Temple's inequality by Wick ordering in two dimensions

(a) A particle in two dimensions has H = −∇² + V with V = 2x⁴ + y⁴/5 + x² + xy (ħ²/2m = 1). E₀ is its lowest energy. Enclose E₀ from the mean and variance of H in a Gaussian.
(b) As in (a), with V = 2x⁴ + y⁴/5 + 4x² + xy.

Bounds are rounded outwards (lower ones down, upper ones up), and energy variances are rounded up. Gaps and percentages come from the rounded numbers as printed.

(a) The ground state is unchanged by every reversal of coordinates that keeps V; let E₁ be the next such level. With V₀ = x² + y²,
  V − V₀ = 2(x² − y²/8)² + (27/160)(y² − 80/27)² + (1/2)(xy + 1)² − 107/54
V₀'s first such excited state is the one that grows as x² times its Gaussian, at 1 + 1 + 2 + 2 = 6, so E₁ ≥ 6 − 107/54 > 4 = ρ. If E₁ ≥ ρ, then (H − E₀)(H − ρ) ≥ 0, so a state of mean energy η < ρ and variance σ² gives Temple's bounds η − σ²/(ρ − η) ≤ E₀ ≤ η.

If a Gaussian φ² gives x the variance α, the Wick powers :x²: = x² − α, :x³: = x³ − 3αx and :x⁴: = x⁴ − 6αx² + 3α² are orthogonal, with ⟨(:xⁿ:)²⟩ = n!αⁿ. Mixed powers are their products. In them, the constant term of Hφ/φ is η and the rest gives σ².

Take φ = e^(−x² − y²/2), with variances (1/4, 1/2). Then
  Hφ/φ = 2x⁴ + y⁴/5 − 3x² + xy − y² + 3
    = 2:x⁴: + (1/5):y⁴: + :xy: − (2/5):y²: + 91/40
  σ² = 2²(3/32) + (1/5)²(3/2) + (1/8) + (2/5)²(1/2) ≤ 0.64
with 59% of that from :x⁴:. So η = 91/40 and E₀ ≥ 91/40 − 0.64/(4 − 91/40) = 1051/552 > 1.90.

So 1.90 ≤ E₀ ≤ 2.28, a gap of 17% of the zero-point energy (2.26). Numerically (uncertified) E₀ ≈ 2.198. On the same scale the lower bound misses it by 13%, and the upper by 3.6%.

(b) With V₀ = 4x² + y²,
  V − V₀ = 2(x² − y²/8)² + (27/160)(y² − 80/27)² + (1/2)(xy + 1)² − 107/54
V₀'s first such excited state is the one that grows as y² times its Gaussian, at 2 + 1 + 2 + 2 = 7, so E₁ ≥ 7 − 107/54 > 5 = ρ.

Take φ = e^(−3x²/2 − y²/2), with variances (1/6, 1/2). Then
  Hφ/φ = 2x⁴ + y⁴/5 − 5x² + xy − y² + 4
    = 2:x⁴: + (1/5):y⁴: − 3:x²: + :xy: − (2/5):y²: + 179/60
  σ² = 2²(1/54) + (1/5)²(3/2) + 3²(1/18) + (1/12) + (2/5)²(1/2) ≤ 0.798
with 63% of that from :x²:. So η = 179/60 and E₀ ≥ 179/60 − 0.798/(5 − 179/60) = 93931/36300 > 2.587.

Take φ = e^(−5x²/4 − y²/2), with variances (1/5, 1/2). Then
  Hφ/φ = 2x⁴ + y⁴/5 − 9x²/4 + xy − y² + 7/2
    = 2:x⁴: + (1/5):y⁴: + (3/20):x²: + :xy: − (2/5):y²: + 147/50
  σ² = 2²(24/625) + (1/5)²(3/2) + (3/20)²(2/25) + (1/10) + (2/5)²(1/2) ≤ 0.396
with 39% of that from :x⁴:. So η = 147/50 and E₀ ≥ 147/50 − 0.396/(5 − 147/50) = 14151/5150 > 2.747.

So 2.747 ≤ E₀ ≤ 2.940, a gap of 6.7% of the zero-point energy (2.89). Numerically (uncertified) E₀ ≈ 2.8850. On the same scale the lower bounds 2.587 and 2.747 miss it by 10% and 4.8%, and the upper bounds 2.984 and 2.940 by 3.4% and 1.9%.